Local-energy lower bounds in the S sector of charges −2, −1, +5 with masses 3, 1, 1

Particles 1, 2 and 3 have charges −2, −1, +5 and masses 3, 1, 1, and move in continuous space. With ħ = 1,
H = p₁²/6 + p₂²/2 + p₃²/2 − 10/r₁ − 5/r₂ + 2/r₁₂,
where r₁ and r₂ are measured from particle 3 and p₃ = −p₁ − p₂.
The S sector has L = 0 and even parity. Its continuum starts at E∞ = −37.5, the 1s energy of the pair (1, 3), whose reduced mass is 0.75. Bound the bottom E₁ of its spectrum from below without knowing any higher level, with gaps relative to the binding energy B = E∞ − E₁.

Bounds and the final range are rounded outwards (lower ends down, upper ends up). Gaps come from the printed numbers.

Barta's inequality. Take φ = exp(−S), which needn't be normalizable. Writing ψ = φf gives ⟨H⟩ = ∫ |φ|² Σᵢ|∇ᵢf|²/(2mᵢ) + ⟨Hφ/φ⟩, so E₁ is at least the infimum of the local energy Hφ/φ = V + Σᵢ(ΔᵢS − |∇ᵢS|²)/(2mᵢ). The poles of the potential V cancel if S's slope in each distance is exactly that pair's reduced mass times its attraction, here 0.75 × 10, 0.5 × 5 and −0.75 × 2. That gives S₀ = 7.5r₁ + 2.5r₂ − 1.5r₁₂ and, with θᵢ the angle at particle i,
Hφ/φ = −45.25 + 3.75 cos θ₁ + 3.75 cos θ₂ − 18.75 cos θ₃.
This is least on a straight line, since a stationary triangle would need all three cosines' coefficients to share a strict sign. With particle 1, 2 or 3 in the middle it is −64, −64 or −19, so E₁ ≥ −64. Dropping the repulsion and p₃² gives −162.5, which is worse. From above, 140 Hylleraas terms give E₁ ≤ −40.874, which sets the scale B ≈ 3.374.

Cubic corrections. Take S = S₀ + P/(ℓ² + r₁² + r₂²) with ℓ = 0.5, where the cubic P leaves those slopes unchanged wherever two particles meet. Hφ/φ is concave in P, so the best P solves a convex problem. Its terms were dropped one at a time, always the one least missed on a sample of triangles. The table admits them in the reverse order, and gives the best bound so far:
term added | E₁ ≥ | gap/B
r₁₂² | −64 | 6.9
r₂(r₁² − r₁₂²) | −64 | 6.9
r₁³ | −54.1 | 3.9
r₂³ | −52.8 | 3.5
[r₁r₂(r₁ + r₂ − r₁₂) + r₁₂(r₁² + r₂²)/2] | −51.8 | 3.2
r₁(r₂² − r₁₂²) | −51.5 | 3.1
r₁₂³ | −47.58 | 2.0
r₁² | −47.42 | 1.9
r₂² | −46.75 | 1.7
r₁₂(r₁² − r₂²) | −46.7 | 1.7
With all the terms, ℓ = 0.2 gives −48.68, ℓ = 1 gives −49.2 and ℓ = 3 gives −57.

Certificates. Clearing denominators turns Hφ/φ − E into a polynomial of degree 11, and its Bernstein coefficients are checked to be nonnegative on boxes of size and shape that cover all triangles, however large. With P's coefficients rounded, which can cost a little,
P = 1.3r₁₂² − 1.4r₁³ − 0.72r₂(r₁² − r₁₂²) proves E₁ ≥ −54.2;
P = 1.05r₁₂² − 2.69r₁³ − 0.468r₂³ − 0.472r₁(r₂² − r₁₂²) − 0.574r₂(r₁² − r₁₂²) + 0.655[r₁r₂(r₁ + r₂ − r₁₂) + r₁₂(r₁² + r₂²)/2] proves E₁ ≥ −51.5;
P = 0.433r₁² + 0.215r₂² + 1.1r₁₂² − 2.96r₁³ − 1.81r₂³ − 1.31r₁₂³ − 1.44r₁(r₂² − r₁₂²) − 2.21r₂(r₁² − r₁₂²) + 2.57[r₁r₂(r₁ + r₂ − r₁₂) + r₁₂(r₁² + r₂²)/2] proves E₁ ≥ −46.78. On a few triangles, the local energy of S₀ compares as follows with that for the last P, whose three parts use the unrounded slopes:
r₁, r₂, r₁₂ | Hφ/φ for S₀ | S's three slopes | V | terms linear in S | quadratic term | Hφ/φ
0.2, 0.4, 0.4 | −45.7 | 7.18, 1.62, 1.26 | −57.5 | 54.5 | −43.5 | −46.5
0.2, 1, 0.8 | −64.0 | 7.56, 0.241, 1.65 | −52.50 | 53.73 | −38.06 | −36.83
0.2, 1, 1.2 | −19.0 | 7.43, 0.308, 1.44 | −53.33 | 48.50 | −40.02 | −44.85
0.4, 0.2, 0.2 | −64.0 | 5.74, 2.73, 0.148 | −40.00 | 48.47 | −45.03 | −36.56
0.4, 0.6, 0.8 | −34.7 | 6.10, 1.31, 1.54 | −30.83 | 18.97 | −29.99 | −41.85
0.4, 2, 2 | −43.1 | 7.50, 0.280, 1.21 | −26.5 | 25.2 | −39.4 | −40.7
1, 0.4, 0.8 | −55.1 | 4.07, 3.19, 0.930 | −20.00 | 23.15 | −30.48 | −27.33
1.2, 1.6, 2 | −40.0 | 5.51, 1.62, 0.839 | −10.5 | 5.6 | −25.3 | −30.2

What holds the cubic bound down at ℓ = 0.5. The dual optimum (uncertified) is a distribution over the triangles where Hφ/φ is least. Each row merges nearby triangles and shows the heaviest:
weight | r₁, r₂, r₁₂
49% | 0.197, 0.510, 0.587
13% | 0.092, 0.291, 0.199 (flat)
13% | infinitely large, as 1.00 : 1.00 : ≈ 0 (flat)
11% | 0.166, 0.166, ≈ 0 (flat)
6% | 0.228, ≈ 0, 0.228 (flat)
5% | infinitely large, as ≈ 0 : 1.00 : 1.00 (flat)
3% | all others

Higher degrees. Take S = S₀ + P/(ℓ² + r₁² + r₂²)ⁿ, with P of degree 2n + 1 and ℓ from a coarse scan:
n | coefficients | ℓ | E₁ ≥ | gap/B | seconds
1 | 10 | 0.5 | −46.7 | 1.7 | 0.6
2 | 40 | 0.3 | −41.565 | 0.20 | 4
3 | 98 | 0.3 | −40.982 | 0.032 | 40
So −40.982 ≤ E₁ ≤ −40.874. The binding energy lies between 3.374 and 3.482.